Covering a molecule with small reduced density matrices: the valence electrons of ClO²⁺ at 2.80 Å

ClO²⁺, with its nuclei 2.80 Å apart along z. We keep 11 electrons in 8 localized ROHF/cc-pVDZ orbitals of the doublet, and freeze the other 12. Filled in the mean field: 1 = s(O), 2 = s(Cl), 3 = py(O), 4 = pz(Cl), 5 = px(Cl). Half filled: 6 = px(O). Empty: 7 = py(Cl), 8 = pz(O).

H = Σ h_pq E_pq + ½ Σ (pq|rs)(E_pq E_rs − δ_qr E_ps), where E_pq = a_p†a_q + b_p†b_q, and a and b annihilate up and down electrons. Our bounds are for this finite model, defined by these rounded integrals, with h_pq = h_qp, (pq|rs) = (qp|rs) = (rs|pq) and all others zero. Repulsion integrals under 2 were replaced by their mean field. All energies are in millihartree.
h11 = −6218, h22 = −5223, h33 = −5629, h44 = −4639, h55 = −4552, h66 = −5675, h77 = −4444, h88 = −5512, h12 = 3, h14 = −37, h18 = 151, h24 = −160, h28 = −33, h37 = 21, h48 = 138, h56 = −16
(11|11) = 832, (11|22) = 192, (11|33) = 824, (11|44) = 212, (11|55) = 186, (11|66) = 835, (11|77) = 184, (11|88) = 776, (22|22) = 601, (22|33) = 190, (22|44) = 548, (22|55) = 561, (22|66) = 190, (22|77) = 537, (22|88) = 208, (33|33) = 880, (33|44) = 208, (33|55) = 183, (33|66) = 802, (33|77) = 182, (33|88) = 745, (44|44) = 545, (44|55) = 495, (44|66) = 209, (44|77) = 477, (44|88) = 228, (55|55) = 570, (55|66) = 184, (55|77) = 488, (55|88) = 199, (66|66) = 906, (66|77) = 182, (66|88) = 755, (77|77) = 530, (77|88) = 196, (88|88) = 781
(13|13) = 169, (14|14) = 4, (16|16) = 170, (18|18) = 156, (24|24) = 120, (25|25) = 123, (27|27) = 114, (28|28) = 5, (36|36) = 45, (38|38) = 41, (45|45) = 31, (47|47) = 30, (48|48) = 24, (57|57) = 30, (68|68) = 42
(11|12) = −2, (11|14) = 4, (11|18) = −3, (11|24) = 35, (11|28) = −8, (11|37) = −11, (11|48) = −88, (11|56) = 10, (22|14) = −3, (22|18) = −25, (22|28) = 16, (22|37) = 4, (22|48) = 61, (22|56) = −7, (33|12) = −2, (33|14) = 3, (33|24) = 34, (33|28) = −7, (33|37) = −12, (33|48) = −83, (33|56) = 9, (44|14) = −2, (44|18) = −28, (44|24) = −5, (44|28) = 11, (44|37) = 3, (44|48) = 55, (44|56) = −6, (55|14) = −2, (55|18) = −22, (55|24) = −4, (55|28) = 14, (55|37) = 3, (55|48) = 53, (55|56) = −8, (66|12) = −2, (66|14) = 3, (66|24) = 34, (66|28) = −7, (66|37) = −10, (66|48) = −84, (66|56) = 11, (77|14) = −2, (77|18) = −22, (77|24) = −7, (77|28) = 13, (77|37) = 4, (77|48) = 50, (77|56) = −6, (88|12) = −2, (88|14) = 4, (88|18) = 4, (88|24) = 36, (88|28) = −7, (88|37) = −9, (88|48) = −86, (88|56) = 9
(12|18) = −3, (12|24) = −2, (13|17) = −3, (13|27) = 4, (13|47) = 2, (14|18) = −23, (14|24) = 3, (14|48) = −2, (15|16) = 3, (16|25) = 4, (16|45) = 2, (18|24) = −8, (24|28) = 20, (24|48) = −7, (25|26) = −2, (25|45) = −3, (25|58) = 5, (27|47) = −5, (27|78) = 4, (28|48) = 3, (34|38) = −6, (37|48) = 2, (45|58) = 6, (46|68) = −6, (47|78) = 5, (48|56) = −2

We want to raise a lower bound on the energy E of the lowest doublet by treating small clusters of orbitals exactly. Which clusters should they be, and how much does it matter that they agree where they overlap? The variational 2-RDM (two-electron reduced density matrix) lower bound, or bootstrap, is a semidefinite program. Its unknowns are the one- and two-body moments (expectation values), and it minimizes ⟨H⟩ under conditions that the true state meets. The moments that it finds, the minimizer, need not be those of any state. They can be taken real, and averaged over spin rotations and the changes of orbitals' signs that leave H unchanged. For an open shell, averaging over rotations makes the program smaller but the bound weaker. We start with the sum rules ⟨N⟩ = 11, ⟨E_pq N⟩ = 11⟨E_pq⟩ and ⟨S²⟩ = ¾, and with ⟨O†O⟩ ≥ 0 for every O that removes two electrons (the P condition), adds two (Q) or moves one (G). At each step we try several further conditions, and keep the cheapest that gains at least three quarters as much as the best.

For orbital 1, say, α1 = a1†a1, β1 = b1†b1, α1′ = 1 − α1, n1 = E11, m1 = 2 − n1, q1 = n1 − 1, S1 is its spin, and z1 and s1 project on zero and single occupation. A configuration lists the number of electrons in each orbital. The upper bound comes from a trial state, here the lowest doublet eigenvector, at −37284.810. Its main configurations, with their weights rounded down, are 22121111 99.3%, 22111112 0.41%, 22221101 0.11%, 22122011 0.08%. Numbers are computed in floating point unless they are called proved. Proved bounds are rounded outwards. Unproved energies and gains can be off by 1 in their last digit, as we round them so that they add up. Working uses the printed numbers, an expectation value given without working uses the unrounded moments, and a 0 may be a small number rounded.

Step 1. P, Q and G give −37294.354, which leaves a gap of 9.544. We show a few of the moments, rounded, in units of 10⁻⁴. We mostly pick ones that differ a lot from the trial state's, or that a test below depends on.
moment | meaning | trial state | minimizer
m4 | holes in pz(Cl) | 42 | 2097
z4 | pz(Cl) empty | 0 | 28
m4q5 | holes in pz(Cl) times excess electrons in px(Cl) | 0 | 826
m4q7 | holes in pz(Cl) times excess electrons in py(Cl) | 0 | 835
S3·S5 | spin correlation of py(O) and px(Cl) | −4130 | −1862
E65 | an electron from px(Cl) to px(O) | 352 | 720
E84 | an electron from pz(Cl) to pz(O) | 628 | −103
Against the trial state, the minimizer changes the terms of H that move no electrons by +14.83. Among the others, it saves most on moving an electron from pz(Cl) to pz(O) (−20.57).

Erdahl's T1 condition is ⟨O†O + OO†⟩ ≥ 0 for any sum O of products of three annihilators. The three-body terms cancel. T2 is like T1, but for products of a creator followed by two annihilators. The negative eigenvalues of the whole T1 matrix, over spin orbitals, add up to −12913 in those units, with most weight on products of the orbitals 358 (9%), 667 (9%), 355 (8%) and 335 (7%). Those of T2 add up to −85118, led by 7†35 (4%), 6†35 (3%), 3†67 (3%) and 5†67 (3%).

To find the numbered tests, we scan thousands of simple inequalities at the minimizer, and pick a few that it breaks, favouring short ones with a large estimated gain.

(1) X = m4 − q7, or 3 less the electrons in pz(Cl) and py(Cl), takes integer values, so X² ≥ X.
⟨X⟩ = ⟨m4 − q7⟩ = 2097 − 367 = 1730
⟨X²⟩ = ⟨1 + m4 + 2 z4 − s7 − 2 m4q7⟩ = 10000 + 2097 + 2(28) − 9593 − 2(835) = 890
⟨½X(X − 1)⟩ = ½(890) − ½(1730) = −420, which is impossible. The trial state gives 0.6.

(2) X = m4 − q5 − q7, or 4 less the electrons in pz(Cl), px(Cl) and py(Cl), takes integer values, so X² ≥ X.
⟨X⟩ = ⟨m4 − q5 − q7⟩ = 2097 − 476 − 367 = 1254
⟨X²⟩ = ⟨2 + m4 + 2 z4 − s5 − s7 − 2 m4q5 − 2 m4q7 + 2 q5q7⟩ = 20000 + 2097 + 2(28) − 9520 − 9593 − 2(826) − 2(835) + 2(358) = 434
⟨½X(X − 1)⟩ = ½(434) − ½(1254) = −410, which is impossible. The trial state gives 9.6.

We can ask that a few orbitals have a positive reduced density matrix, with only the electron numbers and spins that the other orbitals can complete. Its higher moments are new unknowns, shared with any other condition on those orbitals.
A condition's cost is its number of Lagrange multipliers: one for an equation or inequality, and r(r + 1)/2 for each spin block with r rows, which makes 6304 for P, Q and G. Its least eigenvalue is that of its matrix at the current minimizer, in the moments' units, with a row for each distinct product of operators. Its gain is the rise in the bound when we add it and solve again. A density matrix has a row for each allowed state. Higher moments are chosen to make the least eigenvalue as large as possible, even where kept conditions share them.
We rank the small sets of orbitals by an estimate of their gain, and try the leading ones and a few others. Once we have kept two sets of four orbitals, we rank only sets of three, and try a set of four only if a test points to it or it was a runner-up in the last step.
condition | cost | least eigenvalue | gain
density matrix of {4,7} | 15 | −52 | 0.338
density matrix of {3,4,6} | 104 | −18 | 0.507
density matrix of {3,4,7} | 104 | −22 | 0.511
density matrix of {3,4,8} | 104 | −19 | 0.485
density matrix of {3,6,7} | 104 | −39 | 0.391
density matrix of {4,5,7} | 104 | −14 | 1.851
density matrix of {3,4,5,6} | 847 | −9.2 | 1.092
density matrix of {3,4,6,8} | 847 | −6.6 | 7.588
We keep the density matrix of {3,4,6,8}, and the gap falls to 1.956.

T2′ extends T2 by letting each of its two squares add its own single annihilators, on any of the same orbitals, to O. Braces limit O to some orbitals. Doublet or quartet limits O to that spin. An independent density matrix keeps its higher moments to itself, which matters only if it has two or more orbitals in common with another. Three-positivity is ⟨O†O⟩ ≥ 0 for every O with terms of degree one and three, with the three-body moments as new unknowns.
How much of that density matrix was needed? Each of these follows from it, and is tried in its place.
condition | cost | least eigenvalue | gain | part of its gain
T1 on {3,4,6,8} | 220 | −58 | 0.023 | under 1%
quartet T2 on {3,4,6,8} | 300 | 383 | 0.000 | 0%
density matrices of {3,4,6}, {3,4,8}, {3,6,8} and {4,6,8} | 416 | −19 | 5.508 | 73%
independent density matrices of {3,4,6}, {3,4,8}, {3,6,8} and {4,6,8} | 416 | – | 5.191 | 68%
T2′ on {3,4,6,8} | 2928 | −285 | 0.506 | 7%
T1 on {3,4,6,8} plus T2′ on {3,4,6,8} | 3148 | – | 0.506 | 7%
three-positivity on {3,4,6,8} | 5732 | −142 | 1.483 | 20%

Step 2.
moment | meaning | trial state | minimizer
m4q7 | holes in pz(Cl) times excess electrons in py(Cl) | 0 | 117
S3·S5 | spin correlation of py(O) and px(Cl) | −4130 | −1868
S6·S7 | spin correlation of px(O) and py(Cl) | −4135 | −1483
E84 | an electron from pz(Cl) to pz(O) | 628 | 549
E65q8 | an electron from px(Cl) to px(O), times excess electrons in pz(O) | −2 | −679

(3) X = m4 + q6 − q7 takes integer values, so X² ≥ X.
⟨X⟩ = ⟨m4 + q6 − q7⟩ = 301 + 19 − 60 = 260
⟨X²⟩ = ⟨2 + m4 + 2 z4 − s6 − s7 + 2 m4q6 − 2 m4q7 − 2 q6q7⟩ = 20000 + 301 + 2(3) − 9964 − 9911 + 2(1) − 2(117) − 2(16) = 168
⟨½X(X − 1)⟩ = ½(168) − ½(260) = −46, which is impossible. The trial state gives 9.6.

(4) This tests the amplitude for moving an electron from px(Cl) to px(O) with the T1 operators u = a5a8b8 and v = a6a8b8, writing (u,v) for ⟨u†v + vu†⟩.
(u,u) = ⟨α5α8β8 + α5′α8′β8′⟩ = ⟨1 − α5 − α8 − β8 + α5α8 + α5β8 + α8β8⟩ = 10000 − 5069 − 5033 − 5033 + 946 + 4145 + 86 = 42
(v,v) = ⟨α6α8β8 + α6′α8′β8′⟩ = ⟨1 − α6 − α8 − β8 + α6α8 + α6β8 + α8β8⟩ = 10000 − 5010 − 5033 − 5033 + 3339 + 1700 + 86 = 49
(u,v) = ⟨−a6†a5 + a6†a5α8 + a6†a5β8⟩ = −358 + (−2) + 20 = −340
For O = u + v, (O,O) = 42 + 49 + 2(−340) = −589, which is impossible. The trial state gives 42.

condition | cost | least eigenvalue | gain if independent | gain
density matrix of {1,2,5} | 104 | −0.01 | – | 0.001
density matrix of {3,4,7} | 104 | −1.6 | 0.025 | 0.025
density matrix of {3,5,6} | 104 | −69 | 0.155 | 0.155
density matrix of {4,5,7} | 104 | −1.4 | – | 0.029
density matrix of {4,6,7} | 104 | −1.4 | 0.014 | 0.014
density matrix of {5,6,7} | 104 | −84 | – | 0.187
density matrix of {5,6,8} | 104 | −39 | 0.236 | 0.267
density matrix of {2,5,6,8} | 847 | −13 | 0.240 | 0.271
density matrix of {5,6,7,8} | 847 | −26 | 0.365 | 0.393
We keep the density matrix of {5,6,7,8}, and the gap falls to 1.563.

Step 3.
moment | meaning | trial state | minimizer
m4 | holes in pz(Cl) | 42 | 299
S3·S5 | spin correlation of py(O) and px(Cl) | −4130 | −2442
E65 | an electron from px(Cl) to px(O) | 352 | 664
E84 | an electron from pz(Cl) to pz(O) | 628 | 517
E53E76 | electrons from py(O) to px(Cl) and from px(O) to py(Cl) | 5 | 5349

The negative eigenvalues of T1 add up to −8509, led by 336 (12%), 578 (12%), 366 (11%) and 557 (11%). Those of T2 add up to −51731, led by 7†36 (5%), 5†36 (4%), 6†57 (4%) and 3†57 (3%).

(5) This tests the amplitude for moving two electrons from py(O) and px(O) to px(Cl) and py(Cl) with the T1 operators u = a3b3a6, v = a3b5a7 and w = a3a5b7.
(u,u) = ⟨α3β3α6 + α3′β3′α6′⟩ = ⟨1 − α3 − β3 − α6 + α3β3 + α3α6 + β3α6⟩ = 17
(v,v) = ⟨α3β5α7 + α3′β5′α7′⟩ = ⟨1 − α3 − β5 − α7 + α3β5 + α3α7 + β5α7⟩ = 990
(w,w) = ⟨α3α5β7 + α3′α5′β7′⟩ = ⟨1 − α3 − α5 − β7 + α3α5 + α3β7 + α5β7⟩ = 2377
(u,v) = ⟨a7†b5†b3a6⟩ = 892
(u,w) = ⟨−a5†b7†b3a6⟩ = 890
(v,w) = ⟨−a5†b7†b5a7⟩ = 1635
For O = 8u − 5v + w, (O,O) = 64(17) + 25(990) + 2377 − 80(892) + 16(890) − 10(1635) = −45255, which is impossible. The trial state gives 26427.

condition | cost | least eigenvalue | gain if independent | gain
density matrix of {1,2,3} | 104 | −0.05 | – | 0.010
density matrix of {3,5,6} | 104 | −29 | 0.268 | 0.300
density matrix of {3,5,7} | 104 | −29 | 0.053 | 0.059
density matrix of {3,7,8} | 104 | −17 | 0.039 | 0.041
density matrix of {3,5,6,7} | 847 | −31 | 0.596 | 0.631
The last addition has raised the gain of the density matrix of {3,5,6} from 0.155 to 0.300. We keep the density matrix of {3,5,6,7}, and the gap falls to 0.932.

In one more step we solve with 4 conditions, but the one that we would keep narrows the gap by only 3%. We stop without it.

These three additions cost 2541. Leaving out each addition in turn would lose 7.169, 0.260 and 0.631. For comparison, P, Q and G would leave 8.852 with all of T1 at a cost of 15792, or 6.599 with all of T2′ at a cost of 164856.

For the member of the multiplet with Sz = S, which S₊ annihilates, instead of the average over rotations, P, Q and G alone would cost 18200 and leave an energy gap of 7.985.

For the conditions that we kept, the Lagrange multipliers write H as a constant plus terms with nonnegative expectation values (a sum-of-squares certificate, too long to print). Rounding them and the trial state, checking in exact arithmetic and rounding the result outwards proves −37285.742 ≤ E ≤ −37284.809.
Evaluating the certificate in the trial state shows where the remaining gap is, rounded so as to add up: 0.169 in Q, 0.547 in G, 0.168 in the density matrix of {3,4,6,8}, 0.022 in the density matrix of {5,6,7,8} and 0.026 in the density matrix of {3,5,6,7}. The other condition has under 0.001.